Magnetization curves of an Ising model on the stuffed kagome lattice, with J₁, J₁′, J₂′ and J₃′

The infinite stuffed kagome lattice consists of the integer points (x, y), of type A where x and y are both even and B elsewhere, with metric R² = x² + xy + y². Each site has a spin σ = ±1, and H = Σ J σᵢσⱼ, counting each pair once, with couplings labelled by symmetry class.

class | R² | example | pairs per site
1 | 1 | (0,0) to (1,0), A–B | 3/2
1′ | 1 | (1,0) to (0,1), B–B | 3/2
2′ | 3 | (−1,0) to (0,1), B–B | 3/2
3′ | 4 | (0,0) to (2,0), A–A | 3/4

Bound the least energy per site E₀ at each magnetization M from 0 to 1/2, for (J₁, J₁′, J₂′, J₃′) = (5, 5, 2, 2).

With spatial averages M = ⟨σ⟩ and C = ⟨σᵢσⱼ⟩, the energy per site is E = (3/2)J₁C₁ + (3/2)J₁′C₁′ + (3/2)J₂′C₂′ + (3/4)J₃′C₃′. An inequality that holds in every state of a small cluster can be averaged over all the cluster's symmetry images. That makes it a linear constraint on these moments in any configuration, periodic or not. Below, a, b, c, … are the values on a cluster's sites, in order, and brackets give the classes of their pairs. Coexisting domains of two structures attain the chord between their points (M, E). Kanamori's method proves a chord to be E₀ by writing E minus the chord as a sum of nonnegative terms. Overall M = (M_A + 3M_B)/4.

For (5, 5, 2, 2), E = (15/2)C₁ + (15/2)C₁′ + 3C₂′ + (3/2)C₃′. A search of periodic cells suggests these structures, with moments (M_A, M_B, C₁, C₁′, C₂′, C₃′):
I: σ = −1 only at (0,0), (1,1), (1,2), (1,3), with periods (2,0), (−2,4) (8-site cell); (0, 0, −1/3, −1/3, −1/3, −1/3); M = 0, E = −13/2
II: σ = −1 only at (0,0), (0,1), (2,1), (0,3), with periods (2,2), (−2,4) (12-site √3×√3 cell); (1/3, 1/3, 1/9, −1/3, −1/3, −1/3); M = 1/3, E = −19/6
III: σ = −1 only at (1,0), with periods (2,0), (0,2) (4-site cell); (1, 1/3, 1/3, −1/3, −1/3, 1); M = 1/2, E = 1/2

On the equilateral triangle a (0,0), b (2,0), c (0,2) [types AAA; all pairs in class 3′], ⟨(a+b+c)²⟩ = 3 + 6C₃′ ≥ 1, as the sum is odd, so L₁ = 1 + 3C₃′ ≥ 0.
On the equilateral triangle a (1,−1), b (−1,0), c (0,1) [types BBB; all pairs in class 2′], (a+b+c)² ≥ 1 gives L₂ = 1 + 3C₂′ ≥ 0.
On (1,0), (0,1), (1,1) [types BBB; all pairs in class 1′], (a+b+c)² ≥ 1 gives L₃ = 1 + 3C₁′ ≥ 0.
On the rhombus a (0,0), b (1,0), c (−1,1), d (0,1) [types ABBB; ab, ac, ad in class 1; bd, cd in 1′; bc in 2′], ⟨(a+b+c+d−1)²⟩ = 5 − 2M_A − 6M_B + 6C₁ + 4C₁′ + 2C₂′ ≥ 1, so L₄ = 2 − M_A − 3M_B + 3C₁ + 2C₁′ + C₂′ ≥ 0.
Chord I–II is exact, as E − (10M − 13/2) = (1/2)L₁ + (1/6)L₂ + (5/6)L₃ + (5/2)L₄ ≥ 0.
On (1,0), (0,1) [types BB; in class 1′], L₅ = ⟨(1−a)(1−b)⟩ = 1 − 2M_B + C₁′ ≥ 0.
On a (0,0), b (1,1), c (2,1), d (1,2) [types ABBB; bc, bd, cd in 1′; ab in a further class 2, with R² = 3; ac, ad in a further class 4, with R² = 7], ⟨(b+c+d−a−1)²⟩ = 5 + 2M_A − 6M_B + 6C₁′ − 2C₂ − 4C₄ ≥ 1, so 2 + M_A − 3M_B + 3C₁′ − C₂ − 2C₄ ≥ 0. On a (0,0), b (1,0), c (2,0), d (−1,1), e (0,1) [types ABABB; ab, ad, ae, bc in 1; be, de in 1′; ce in 2; bd in 2′; ac in 3′; cd in 4], ⟨(a+b+c+d+e−2)²⟩ = 9 − 8M_A − 12M_B + 8C₁ + 4C₁′ + 2C₂′ + 2C₃′ + 2C₂ + 2C₄ ≥ 1, so 4 − 4M_A − 6M_B + 4C₁ + 2C₁′ + C₂′ + C₃′ + C₂ + C₄ ≥ 0. On a (0,−1), b (0,0), c (1,0), d (2,0), e (−1,1) [types BABAB; ab, bc, be, cd in 1; ac, ae, ce in 2′; bd in 3′; ad, de in 4], ⟨(a+b+c+d+e−2)²⟩ = 9 − 8M_A − 12M_B + 8C₁ + 6C₂′ + 2C₃′ + 4C₄ ≥ 1, so 4 − 4M_A − 6M_B + 4C₁ + 3C₂′ + C₃′ + 2C₄ ≥ 0. Adding these three with weights 2, 2 and 1 cancels C₂ and C₄ and leaves L₆ = 16 − 10M_A − 24M_B + 12C₁ + 10C₁′ + 5C₂′ + 3C₃′ ≥ 0.
Chord II–III is exact, as E − (22M − 21/2) = (1/2)L₄ + (3/2)L₅ + (1/2)L₆ ≥ 0.

So in a field, with energy E − hM, M = 0 for 0 < h < 10 and M = 1/3 for 10 < h < 22. A linear program at fixed M also bounds E₀, starting from the range that the one-site moments leave each term alone (Fréchet's inequalities). The table gives its bound at the M of I, II and III as larger clusters are admitted, and the worst gap there, relative to the 13/2 by which I beats a random arrangement with the same M, which has E = 0.

M | 0 | 1/3 | 1/2 | gap
each term alone (Fréchet) | −39/2 | −41/6 | −1/2 | 200%
plus L on ≤ 3 sites | −23/2 | −13/2 | −1/6 | 77%
plus L on ≤ 4 sites | −13/2 | −19/6 | −1/6 | 10%
plus L on ≤ 5 sites | −13/2 | −19/6 | 1/2 | 0

The searches whose results were kept took 0.3 s, with candidate clusters and inequalities already listed.